Two electrons in CH₃⁷⁺, with neighbouring nuclei 0.4 bohr apart

Nuclei of charges 6, 1, 1 and 1 are fixed at the corners of a regular tetrahedron of edge 0.4 bohr. In atomic units and in the continuum, an electron has h = −∇²/2 − Σ Zₖ/rₖ. Bound the lowest level E of H = h₁ + h₂ + 1/r₁₂.

Final and intermediate bounds are rounded outwards (lower ones down, upper ones up). Gaps come from the printed bounds.

1. The united atom. Sharing the kinetic energy and the repulsion as 2/3, 1/9, 1/9, 1/9 makes H an average of ions of charge 9. Their bare ground state has ⟨r₁₂⟩ = 35/144, so Bazley's projection gives E ≥ −81 + min(144/35, 243/8) = −2691/35 ≥ −76.89.

2. The two lowest levels e₁ and e₂ of h. With K = (κ² − ∇²)/2, each 1/rₖ is K/κ on e^(−κrₖ) and at most K/(2κ) on its K-orthogonal complement (Coulomb Sturmians). In K's inner product their normalized overlap is S = (1 + κd)e^(−κd) at distance d. So h's nth level is at least −κ²/2 if Σ Zₖ + λₙ ≤ 2κ, where λₙ is the nth largest eigenvalue of SₖₗZₗ.
At κ = 7.58, S is at most 0.1945 (d = 0.4), and λ₁ is at most the largest row sum with the weights 1, 0.25, 0.25, 0.25:
nucleus 1: 6 + 0.75·0.1945 ≤ 6.146
nuclei 2, 3 and 4: 1 + (6.5·0.1945)/0.25 = 6.057
As 9 + 6.146 ≤ 2·7.58, e₁ ≥ −7.58²/2 ≥ −28.73.
At κ = 5.37, S, rounded up by less than 0.001, is 0.368, and by interlacing λ₂ is at most the largest absolute row sum after removing nucleus 1:
nuclei 2, 3 and 4: 1 + 2·0.368 = 1.736
As 9 + 1.736 ≤ 2·5.37, e₂ ≥ −14.42. Without repulsion, E ≥ −2·28.73 = −57.46.

3. Projecting on the unknown orbital. With Δ = e₂ − e₁, the dipole sum rule limits each coordinate's variance in h's ground state to 1/(2Δ), so ⟨r₁₂⟩ ≤ √(3/Δ) for two electrons in it. Bazley's bound 2e₁ + min(√(Δ/3), Δ) rises with both levels, so their lower bounds may stand in.
E ≥ −2·28.73 + min(√(14.31/3), 14.31) ≥ −55.28.

4. A trial state. Put both electrons in e^(−s) at nucleus 1, with s = 5.8r. Its kinetic energy is (1/2)·5.8², its self-repulsion is (5/8)·5.8, and its potential is 5.8·v(s), with v = 1/s − (1/s + 1)e^(−2s).
Charge 6 at the centre: v = 1.
Charge 3 at distance 0.4: s = 2.32 and v ≥ 0.41721.
So E ≤ 5.8² − 11.6·(6 + 3·0.41721) + (5/8)·5.8 ≤ −46.85.

Result: −55.28 ≤ E ≤ −46.85. Relative to the trial state's total binding, 46.85, the gaps are 64.1% (united atom), 22.6% (no repulsion) and 18.0% (sum rule). A Gaussian basis gives e₁ ≈ −25.55 and e₂ ≈ −10.65 (uncertified), with which step 3 would give −48.87. Every triplet lies above −28.73 − 14.42 = −43.15, so at least 3.7 above E.

Second case. Nuclei of charges 6, 1, 1 and 1 are fixed at the corners of a regular tetrahedron of edge 0.8 bohr.

1. The united atom. As in the last case.

2. The two lowest levels e₁ and e₂ of h.
At κ = 7.51, S is at most 0.0173 (d = 0.8), and λ₁ is at most the largest row sum with the weights 1, 0.021, 0.021, 0.021:
nucleus 1: 6 + 0.063·0.0173 ≤ 6.002
nuclei 2, 3 and 4: 1 + (6.042·0.0173)/0.021 ≤ 5.978
As 9 + 6.002 ≤ 2·7.51, e₁ ≥ −7.51²/2 ≥ −28.21.
At κ = 5.09, S, rounded up by less than 0.001, is 0.087, and by interlacing λ₂ is at most the largest absolute row sum after removing nucleus 1:
nuclei 2, 3 and 4: 1 + 2·0.087 = 1.174
As 9 + 1.174 ≤ 2·5.09, e₂ ≥ −12.96. Without repulsion, E ≥ −2·28.21 = −56.42.

3. Projecting on the unknown orbital.
E ≥ −2·28.21 + min(√(15.25/3), 15.25) ≥ −54.17.

4. A trial state. Put both electrons in e^(−s) at nucleus 1, with s = 5.7r. Its kinetic energy is (1/2)·5.7², its self-repulsion is (5/8)·5.7, and its potential is 5.7·v(s), with v = 1/s − (1/s + 1)e^(−2s).
Charge 6 at the centre: v = 1.
Charge 3 at distance 0.8: s = 4.56 and v ≥ 0.21916.
So E ≤ 5.7² − 11.4·(6 + 3·0.21916) + (5/8)·5.7 ≤ −39.84.

Result: −54.17 ≤ E ≤ −39.84. Relative to the trial state's total binding, 39.84, the gaps are 93.0% (united atom), 41.6% (no repulsion) and 36.0% (sum rule). A Gaussian basis gives e₁ ≈ −21.78 and e₂ ≈ −9.40 (uncertified), with which step 3 would give −41.53.

Third case. Nuclei of charges 6, 1, 1 and 1 are fixed at the corners of a regular tetrahedron of edge 2 bohr.

1. The united atom. As in the last case.

2. The two lowest levels e₁ and e₂ of h.
At κ = 7.51, S is at most 0.0001 (d = 2), and λ₁ is at most the largest row sum with the weights 1, 0.01, 0.01, 0.01:
nucleus 1: 6 + 0.03·0.0001 ≤ 6.001
nuclei 2, 3 and 4: 1 + (6.02·0.0001)/0.01 ≤ 1.061
As 9 + 6.001 ≤ 2·7.51, e₁ ≥ −7.51²/2 ≥ −28.21.
At κ = 5.01, S, rounded up by less than 0.001, is 0.001, and by interlacing λ₂ is at most the largest absolute row sum after removing nucleus 1:
nuclei 2, 3 and 4: 1 + 2·0.001 = 1.002
As 9 + 1.002 ≤ 2·5.01, e₂ ≥ −12.56. Without repulsion, E ≥ −2·28.21 = −56.42.

3. Projecting on the unknown orbital.
E ≥ −2·28.21 + min(√(15.65/3), 15.65) ≥ −54.14.

4. A trial state. Put both electrons in e^(−s) at nucleus 1, with s = 5.7r. Its kinetic energy is (1/2)·5.7², its self-repulsion is (5/8)·5.7, and its potential is 5.7·v(s), with v = 1/s − (1/s + 1)e^(−2s).
Charge 6 at the centre: v = 1.
Charge 3 at distance 2: s = 11.4 and v ≥ 0.087719.
So E ≤ 5.7² − 11.4·(6 + 3·0.087719) + (5/8)·5.7 ≤ −35.34.

Result: −54.14 ≤ E ≤ −35.34. Relative to the trial state's total binding, 35.34, the gaps are 118% (united atom), 59.6% (no repulsion) and 53.2% (sum rule). A Gaussian basis gives e₁ ≈ −19.50 and e₂ ≈ −6.38 (uncertified), with which step 3 would give −36.91.